A one-dimensional cluster ABCD with contact forces

The real line holds one particle A of mass 3, one particle B of mass 3, one particle C of mass 3 and one particle D of mass 1. H = Σpᵢ²/2mᵢ + Σgᵢⱼδ(xᵢ − xⱼ) over six pairs (ħ = 1), where g(AB) = −1, g(AC) = 1, g(AD) = −1, g(BC) = −4, g(BD) = −1 and g(CD) = −2. Is ABCD stable, and where is the bottom E of its spectrum?

Decimal bounds, including those on the margin of stability, are rounded outwards (lower ones down, upper ones up). Percentages come from the printed bounds.

A pair of reduced mass μ has the cusp exp(−κ|x|), with κ = −μg: κ(AB) = 1 × 3/2 = 3/2, κ(AC) = −1 × 3/2 = −3/2, κ(AD) = 1 × 3/4 = 3/4, κ(BC) = 4 × 3/2 = 6, κ(BD) = 1 × 3/4 = 3/4 and κ(CD) = 2 × 3/4 = 3/2. So AB is bound at −½ × 3/2 × 1 = −3/4, AD is bound at −½ × 3/4 × 1 = −3/8, BC is bound at −½ × 6 × 4 = −12, BD is bound at −½ × 3/4 × 1 = −3/8 and CD is bound at −½ × 3/2 × 2 = −3/2.

Hall–Post: the internal kinetic energy is the sum of the pairs' relative ones with weights (mᵢ + mⱼ)/10, and each weight divides that pair's energy. Dropping the AC repulsion leaves E ≥ −(3/4)/(3/5) − (3/8)/(2/5) − 12/(3/5) − (3/8)/(2/5) − (3/2)/(2/5) = −215/8 = −26.8750.

Barta: E is at least the least Hψ/ψ of any positive ψ. The product ψ of the six cusps cancels every δ, and decays in each gap at the rate a = Σκ of the pairs spanning it. With vᵢ = −∂ᵢ ln ψ/mᵢ, the twelve orderings up to reflection have
ordering | a | v | Hψ/ψ = −Σ½mv² | probability
ABCD | 3/4, 6, 3 | −1/4, −7/4, 1, 3 | −171/16 | 0.1832
ABDC | 3/4, 6, 6 | −1/4, −7/4, 0, 2 | −171/16 | 0.0916
ACBD | 3/4, 39/4, 3 | −1/4, −3, 9/4, 3 | −411/16 | 0.1127
ACDB | 3/4, 39/4, 33/4 | −1/4, −3, 3/2, 11/4 | −417/16 | 0.0410
ADBC | 3/4, 9/4, 6 | −1/4, −3/2, −5/4, 2 | −153/16 | 0.2442
ADCB | 3/4, 9/4, 33/4 | −1/4, −3/2, −2, 11/4 | −297/16 | 0.1776
BACD | 33/4, 6, 3 | −11/4, 3/4, 1, 3 | −291/16 | 0.0167
BADC | 33/4, 6, 6 | −11/4, 3/4, 0, 2 | −291/16 | 0.0083
BCAD | 33/4, 9/4, 3 | −11/4, 2, −1/4, 3 | −351/16 | 0.0444
BDAC | 33/4, 39/4, 6 | −11/4, −3/2, 5/4, 2 | −333/16 | 0.0051
CABD | 6, 39/4, 3 | −2, −5/4, 9/4, 3 | −327/16 | 0.0141
CBAD | 6, 9/4, 3 | −2, 5/4, −1/4, 3 | −207/16 | 0.0611
The least value, in ACDB, proves E ≥ −417/16 = −26.0625. The probabilities go as 1/Πa, and averaging with their unrounded values gives E ≤ −283779/18736 ≤ −15.1461.

The v need not be a gradient. Squaring ∂ᵢ + mᵢvᵢ proves E ≥ −max Σ½mv² whenever the separation speeds of two neighbours, before and after their exchange, add up to at least −2g: 2 for AB, −2 for AC, 2 for AD, 8 for BC, 2 for BD and 4 for CD. The optimum rounds to this, with v reversed and negated in mirror images.
ordering | v | Σ½mv²
ABCD | −0.63, −2.12, 1.76, 2.95 | 16.3346
ABDC | −0.74, −1.84, −0.18, 2.63 | 16.29135
ACBD | −0.3, −2.34, 1.78, 2.55 | 16.35225
ACDB | −0.28, −2.32, 1.03, 2.26 | 16.38305
ADBC | −0.88, −1.65, −1.31, 2.74 | 16.3584
ADCB | −0.89, −1.87, −1.22, 2.73 | 16.34855
BACD | −2.63, 0.86, 0.84, 2.75 | 16.3244
BADC | −2.55, 0.55, −0.06, 2.03 | 16.39065
BCAD | −2.33, 1.71, −0.27, 2.71 | 16.3109
BDAC | −2.5, −1.19, 1.42, 1.46 | 16.30505
CABD | −1.49, −1.45, 2.03, 2.72 | 16.36445
CBAD | −2.46, 1.5, 0.02, 2.79 | 16.34505
In ACBD, for instance, AC has −2.04 + 0.04 = −2 with CABD, CB has 4.12 + 3.88 = 8 with ABCD and BD has 0.77 + 1.23 = 2 with ACDB. Hence E ≥ −16.39065.

For an upper bound, let the rate in a gap depend freely on the two groups that it separates: a = 1.5 for A–BCD, 7.7 for B–ACD, 7.3 for C–ABD, 2.8 for D–ABC, 7.3 for AB–CD, 8.8 for AC–BD and 3.2 for AD–BC.
ordering | probability, rounded to sum to 1 | v | Σ½mv² | contacts Σga
ABCD | 0.1775 | −0.5, −29/15, 1.5, 2.8 | 13.28 | −1.5 − 29.2 − 5.6 = −36.3
ABDC | 0.0681 | −0.5, −29/15, 0, 73/30 | 14.86 | −1.5 − 7.3 − 14.6 = −23.4
ACBD | 0.1472 | −0.5, −73/30, 2, 2.8 | 19.18 | 1.5 − 35.2 − 2.8 = −36.5
ACDB | 0.0535 | −0.5, −73/30, 1.1, 77/30 | 19.74 | 1.5 − 17.6 − 7.7 = −23.8
ADBC | 0.1553 | −0.5, −1.7, −41/30, 73/30 | 13.50 | −1.5 − 3.2 − 29.2 = −33.9
ADCB | 0.1472 | −0.5, −1.7, −1.5, 77/30 | 15.08 | −1.5 − 6.4 − 30.8 = −38.7
BACD | 0.0346 | −77/30, 2/15, 1.5, 2.8 | 17.20 | −7.7 + 7.3 − 5.6 = −6
BADC | 0.0133 | −77/30, 2/15, 0, 73/30 | 18.79 | −7.7 − 7.3 − 14.6 = −29.6
BCAD | 0.0789 | −77/30, 1.5, 2/15, 2.8 | 17.20 | −30.8 + 3.2 − 2.8 = −30.4
BDAC | 0.0110 | −77/30, −1.1, 0.5, 73/30 | 19.74 | −7.7 − 8.8 + 7.3 = −9.2
CABD | 0.0302 | −73/30, −0.5, 2, 2.8 | 19.18 | 7.3 − 8.8 − 2.8 = −4.3
CBAD | 0.0832 | −73/30, 41/30, 2/15, 2.8 | 15.63 | −29.2 − 3.2 − 2.8 = −35.2
The unrounded entries give E ≤ −15.9394, and sums of 3, 8 and 24 such functions give −16.0051, −16.0588 and −16.0762 (1.2 s).

Against E ≤ −16.0762, relative gaps are 67% for Hall–Post, 62% for Barta and 1.7% for the unrounded v, whose bound is −16.3420 (30 ms). Dropping the AC repulsion lowers that to −17.657. Uncertified, the optimum's multipliers (and the trial state) give probability 0.164 (0.173) to ABCD, 0.171 (0.156) to ACBD and 0.111 (0.141) to ADCB, the trial state's three likeliest orderings, while ⟨δ⟩ is 1.49 (1.35) for AB, 0.83 (1.01) for AC, 1.39 (1.19) for AD, 6.06 (6.07) for BC, 2.01 (2.01) for BD and 2.19 (2.16) for CD.

The same bound on the fragments gives thresholds of at least −15.2866 for A + BCD, −99/8 for AD + BC, at least −12.1089 for D + ABC, −9/4 for AB + CD, at least −1.9728 for C + ABD, at least −1.9592 for B + ACD and −3/8 for AC + BD. So ABCD is stable, by at least 0.7896, or about 4.9% of |E|.